Bounds on ground-state correlations in the t–J model on the two-leg ladder at n = 3/4

Spin-½ electrons move on an infinite one-dimensional lattice with sites A and B in each cell, and the operators c are projected so that no site is doubly occupied. Each cell's bonds, with the far end's cell offset in brackets, are of two types:
  α (legs): A–A(1), B–B(1)
  β (rungs): A–B
Each site has three bonds.

  H = Σ_bonds [−t T_ij + J(S_i·S_j − (1/4) n_i n_j)],

with T_ij = Σ_σ (c†_iσ c_jσ + h.c.), n_i = n_i↑ + n_i↓ and S_i the spin at i. Here t = 1 and J = 1. There are n = 3/4 electrons per site, or 3/2 per cell, and e is the ground-state energy per site. What can be proved about ⟨S(A0)·S(B0)⟩ and ⟨n(A0) n(B0)⟩ and about other local means, in any ground state averaged over the translations and point symmetries of H? Sites are named by position, so B1 is site B of cell 1.

Bounds and proved ranges are rounded outwards (lower ends down, upper ends up), and a tiny safety margin can shift even round values. Percentages and ratios come from the printed numbers.

Averaging also over spin rotations changes none of the means bounded here. The state's expectation values (moments) have the given density, and obey four more kinds of constraint. Minimizing and maximizing a mean over all symmetric moments that do so is a semidefinite program, whose dual certifies the range.

Positivity: ⟨O†O⟩ ≥ 0 for every O on one bond, and for all linear combinations of the following. Operators are taken from windows: those of radius 0 to 7, counted in bonds, around the site A0 hold 1, 4, 8, 12, 16, 20, 24 and 28 sites. The largest supplies c_i. That of radius 3 supplies S_i; n_i; c†_i c_j; c_i c_j; ñ_i c_j; S_i c_j; S_i S_j. Here a pair i, j is a bond; ñ_i = n_i − 2/3. Adjoints and all spin components are included. These involve 604 moments and give e ≥ −1.1106.

Energy: a ground state lies below every trial state. Uncorrelated sites, filled at random, have energy −27/128. A Fermi sea with one fixed spin direction on each site in a doubled cell (a net spin of 0.12 per site, densities that differ by up to 0.61 on equivalent sites) gives e ≤ −0.7176. Matrix-product states of bond dimension 16, 40 and 100 give e ≤ −0.9970, −1.0098 and −1.0123. So the moments' energy is held below −1.0123.

Stationarity: ⟨[H, O]⟩ = 0 for every number-conserving O. A search among O of low degree gave no independent equations with no new moments.

Stability: the state is a ground state of H − μN for some chemical potential μ, so ⟨O†[H − μN, O]⟩ ≥ 0. This is imposed for linear combinations of one-site operators from the window of radius 3. Since μ is unknown, they have to conserve N. For Hermitian O it is the sum rule ⟨[O, [H, O]]⟩ ≥ 0:
  O = n(A0) gives ⟨T(A0,B0)⟩ + 2⟨T(A0,A1)⟩ ≥ 0;
  O = Sᶻ(A0) gives 0.25⟨T(A0,B0)⟩ − (2/3)⟨S(A0)·S(B0)⟩ + 0.5⟨T(A0,A1)⟩ − (4/3)⟨S(A0)·S(A1)⟩ ≥ 0.

The table has the proved ranges as constraints are added, and then as some are weakened again.
constraints | ⟨S(A0)·S(B0)⟩ | ⟨n(A0) n(B0)⟩ | seconds
single bonds and energy | −0.563 to 0.185 | 0.499 to 0.751 | <0.1
positivity and energy | −0.435 to 0.072 | 0.499 to 0.674 | 4
+ stationarity | −0.435 to 0.072 | 0.499 to 0.674 | 3
+ stability | −0.435 to 0.072 | 0.499 to 0.674 | 4
all four, with the mean-field ceiling −0.7176 | −0.545 to 0.150 | 0.499 to 0.751 | 3
no energy ceiling | −0.563 to 0.150 | 0.499 to 0.751 | 3
no energy ceiling and no stability | −0.563 to 0.188 | 0.499 to 0.751 | 2
For ⟨S(A0)·S(B0)⟩, stationarity leaves the range as it is. With no ceiling it is 1.4 times as wide, and there stability cuts 5.1% of the range. For ⟨n(A0) n(B0)⟩, stationarity leaves the range as it is. With no ceiling it is 1.4 times as wide.

With all constraints, the proved ranges are these, beside uncertified values.
mean | bonds apart | proved range | best trial state | mean field
⟨T(A0,A1)⟩ | 1 | 0.176 to 0.475 | 0.367 | 0.271
⟨T(A0,B0)⟩ | 1 | −0.023 to 0.500 | 0.265 | 0.273
⟨T(A0,B1)⟩ | 2 | −0.216 to 0.307 | 0.113 | −0.105
⟨T(A0,A2)⟩ | 2 | −0.355 to 0.388 | 0.050 | 0.000
⟨T(A0,B2)⟩ | 3 | −0.424 to 0.276 | −0.122 | −0.055
⟨T(A0,A3)⟩ | 3 | −0.415 to 0.376 | −0.018 | −0.055
⟨S(A0)·S(B0)⟩ | 1 | −0.435 to 0.072 | −0.251 | −0.059
⟨S(A0)·S(A1)⟩ | 1 | −0.307 to −0.047 | −0.183 | −0.082
⟨S(A0)·S(B1)⟩ | 2 | −0.205 to 0.250 | 0.040 | 0.030
⟨S(A0)·S(A2)⟩ | 2 | −0.293 to 0.250 | 0.002 | 0.153
⟨S(A0)·S(A3)⟩ | 3 | −0.348 to 0.250 | 0.016 | −0.073
⟨n(A0) n(B0)⟩ | 1 | 0.499 to 0.674 | 0.570 | 0.502
⟨n(A0) n(A1)⟩ | 1 | 0.499 to 0.640 | 0.531 | 0.543
⟨n(A0) n(A2)⟩ | 2 | 0.442 to 0.677 | 0.537 | 0.612
⟨n(A0) n(B1)⟩ | 2 | 0.450 to 0.667 | 0.562 | 0.511
⟨n(A0) n(A3)⟩ | 3 | 0.439 to 0.686 | 0.557 | 0.578

The sign of the spin correlation is antiferromagnetic for ⟨S(A0)·S(A1)⟩, and left open for ⟨S(A0)·S(B0)⟩, ⟨S(A0)·S(B1)⟩, ⟨S(A0)·S(A2)⟩ and ⟨S(A0)·S(A3)⟩. The ranges exclude none of the mean-field values. The energy itself is known to 12% of the 0.8014 gained over the uncorrelated sites: −1.1106 ≤ e ≤ −1.0123.